Delsarte–Yudin bounds for 80 particles on the sphere S² with the Riesz repulsion 1/r⁶

N = 80 classical particles lie on the unit sphere in ℝ³, and r is the chord between two. The energy E sums 1/r⁶ over all 3160 pairs, and E₀ is its minimum.

Bounds are rounded outwards (lower ones down, upper ones up). Gaps come from the printed bounds, and shares of the gap are rounded so that they add up.

With t = x·y = 1 − r²/2, a pair has f(t) = 1/(2 − 2t)³. The zonal polynomials of S² are P₁ = t, P₂ = (3t² − 1)/2, P₃ = (5t³ − 3t)/2, P₄ = (35t⁴ − 30t² + 3)/8, P₅ = (63t⁵ − 70t³ + 15t)/8, P₆ = (231t⁶ − 315t⁴ + 105t² − 5)/16, P₇ = (429t⁷ − 693t⁵ + 315t³ − 35t)/16, … By the addition theorem, each structure factor S_k = 1 + (1/40) Σ_pairs P_k(t) is a sum of squares. For h = Σ c_k P_k,
E = 3200 c₀ − 40 h(1) + Σ_pairs (f − h) + 40 Σ_(k≥1) c_k S_k,
so E₀ ≥ 3200 c₀ − 40 h(1) if h ≤ f and c₁, c₂, … ≥ 0.

Where should h touch f? The uniform moments are ⟨t^j⟩ = 0, 1/3, 0, 1/5, 0, 1/7, 0, 1/9, 0, … If S₁ to S_m vanished, a particle's 79 partners would have Σ t^j = 80⟨t^j⟩ − 1 = −1, 77/3, −1, 15, −1, 73/7, −1, 71/9, −1, … up to j = m. Rule m, the Gauss or Radau quadrature for these sums, puts w partners at each root t of a polynomial. As f's derivatives are nonnegative, its Hermite interpolant there is an h ≤ f. Each has c_k ≥ 0, and proves E₀ ≥ 40 Σ w f. The last column is the rule's own 1 + Σ w P_(m+1)(t), which no real configuration can make negative. The table skips some m, and its entries are calculated from the unrounded t and w.
m | polynomial | t (w) | f(t) | lower bound | S_(m+1)
1 | 79t + 1 | −0.013 (79) | 0.1204 | 380 | −38
2 | (t + 1)(117t − 37) | −1 (19.74), 0.316 (59.26) | 0.01563, 0.3910 | 939 | −42
3 | 114t² + 3t − 37 | −0.583 (39.47), 0.557 (39.53) | 0.03151, 1.435 | 2318 | −29
4 | (t + 1)(185t² − 68t − 37) | −1 (8.77), −0.300 (40.44), 0.667 (29.8) | 0.01563, 0.05693, 3.394 | 4143 | −31
6 | (t + 1)(119t³ − 45t² − 51t + 9) | −1 (4.92), −0.582 (25.9), 0.163 (30.6), 0.797 (17.57) | 0.01563, 0.03158, 0.2133, 14.91 | 10780 | −25
7 | 112t⁴ + 7t³ − 93t² − 3t + 9 | −0.863 (13.68), −0.351 (25.66), 0.318 (25.69), 0.834 (13.97) | 0.01932, 0.05071, 0.3945, 27.08 | 15601 | −20
11 | 5082t⁶ + 693t⁵ − 6615t⁴ − 630t³ + 2100t² + 105t − 95 | −0.934 (6.68), −0.670 (14.06), −0.258 (18.25), 0.208 (18.29), 0.622 (14.25), 0.897 (7.49) | 0.01727, 0.02684, 0.06277, 0.2512, 2.312, 113.0 | 35415 | −14
14 | degree 8 | −1 (1.18), −0.894 (6.98), …, 0.398 (13.6), 0.701 (10.42), 0.909 (6.07) | 0.01563, 0.01840, …, 0.5725, 4.681, 165.3 | 42544 | −6.2
15 | degree 8 | −0.965 (3.58), −0.820 (7.93), …, 0.421 (12.75), 0.708 (9.98), 0.910 (5.97) | 0.01648, 0.02075, …, 0.6443, 5.028, 169.5 | 42997 | 1.1
At m = 16, the rule has a root outside (−1, 1). Rule 15 has S₁₇ = 18, S₁₈ = 0.47, S₁₉ = −7.0, S₂₀ = 1.4, S₂₁ = −1.2.

For an explicit h of degree 6, round the nodes to −1, −0.6, −0.6, 0.2, 0.2, 0.8, 0.8 (doubled where h is tangent). Calculated unrounded and shown to 4 decimals, f's divided differences are
order 0: 0.0156, 0.0305, 0.0305, 0.2441, 0.2441, 15.625, 15.625
order 1: 0.0372, 0.0572, 0.267, 0.9155, 25.6348, 234.375
order 2: 0.05, 0.2623, 0.8106, 41.1987, 347.9004
order 3: 0.1769, 0.6855, 28.8486, 511.1694
order 4: 0.4238, 20.1166, 344.5148
order 5: 10.9404, 231.7131
order 6: 122.6515
h = 0.0156 + 0.0372(t + 1) + 0.05(t + 1)(t + 0.6) + 0.1769(t + 1)(t + 0.6)² + 0.4238(t + 1)(t + 0.6)²(t − 0.2) + 10.9404(t + 1)(t + 0.6)²(t − 0.2)² + 122.6515(t + 1)(t + 0.6)²(t − 0.2)²(t − 0.8)
= −1.1394 + 9.2936t + 6.2493t² − 83.3323t³ − 68.1925t⁴ + 133.5919t⁵ + 122.6515t⁶
= 4.8268 + 16.5479 P₁ + 23.6045 P₂ + 26.0413 P₃ + 22.6422 P₄ + 16.964 P₅ + 8.4953 P₆.
Here f − h = (t + 1)(t + 0.6)²(t − 0.2)²(t − 0.8)² f⁽⁷⁾(ξ)/5040 ≥ 0, h(1) = 119.122 and E₀ ≥ 10680.

Rule 15 violates S₁₉ ≥ 0. Linear programs go further, with h ≤ f proved in interval arithmetic.
degree | k > 15 held at S_k ≈ 0 | nearest shells t (w) with w ≥ 0.01, uncertified | lower bound | next S_k ≤ −0.002 (k ≤ 40) | seconds
19 | 19 | 0.428 (12.39), 0.71 (9.88), 0.91 (5.96) | 43064 | S₂₀ = −4.9 | 0.07
20 | 18, 19, 20 | 0.432 (12.07), 0.71 (9.82), 0.91 (5.95) | 43094 | S₂₁ = −8.3 | 0.09
21 | 18, 19, 20, 21 | 0.453 (10.2), 0.713 (9.6), 0.91 (5.93) | 43181 | S₂₂ = −6.2 | 0.1
22 | 18, 19, 20, 21, 22 | 0.485 (7.33), 0.715 (9.36), 0.91 (5.91) | 43251 | S₂₃ = −8.4 | 0.09
40 | 18, 19, 20, 21, 22, 23, 24, 25, 26, 27, 30, 31, 35, 36, 37, 38, 39 | 0.659 (5.41), 0.742 (5.35), 0.911 (5.81) | 43556 | – | 0.2

The best of 1000 numerical descents has, numerically, the point group D4d and 8 kinds of site, with t from −1 to 0.922. Its verified energy gives 43556 ≤ E₀ ≤ 45010. Relative to the upper bound, the gap is 99% at degree 1, 98% at 2, 95% at 3, 91% at 4, 76% at 6, 65% at 7, 21% at 11, 5.5% at 14, 4.5% at 15, 4.3% at 19, 4.3% at 20, 4.1% at 21, 3.9% at 22 and 3.2% at 40.

Of the remaining gap of 1454, Σ (f − h) supplies 58.7% (all shares are uncertified, and from unrounded values). Here the trial's pairs are assigned to the relaxed optimum's nearest shell in t, for the first 7 of 17:
r | partners, relaxed | partners, trial | share of gap
0.422 | 5.81 | 5.9 | 54.3%
0.719 | 5.35 | 5 | 3.0%
0.826 | 5.41 | 6 | 0.8%
1.065 | 9.35 | 9.1 | 0.3%
1.189 | 4.65 | 4.6 | under 0.1%
1.311 | 1.69 | 3.3 | under 0.1%
1.378 | 9.73 | 6.4 | under 0.1%
The S_k supply 41.3%, with 23.3% from those that the next table leaves out. Forbidding P_k at degree 40 adds the last column to the relative gap. A 0 means zero within the solvers' tolerance.
k | c_k | relaxed S_k | trial S_k | share of gap | loss
1 | 117 | 0 | 0 | 0% | 97%
2 | 180 | 0 | 0.00023 | 0.1% | 95%
12 | 46.9 | 0 | 0.037 | 4.8% | 16%
13 | 25.5 | 0 | 0.035 | 2.5% | 9.1%
14 | 11.1 | 0 | 0.032 | 1.0% | 3.8%
15 | 3.17 | 0 | 0.48 | 4.2% | 0.82%
16 | 0 | 6.5 | 8.1 | 0% | 0
17 | 0 | 7.7 | 3.2 | 0% | 0
18 | 1.50 | 0 | 1.3 | 5.4% | 0.23%

No slack term can exceed the gap, so a ground state has every r ≥ 0.27 (by interval bounds on the last f − h; the trial's least is 0.396) and S₁ ≤ 1454/(40c₁) ≤ 0.32, or |Σx| ≤ 5.1.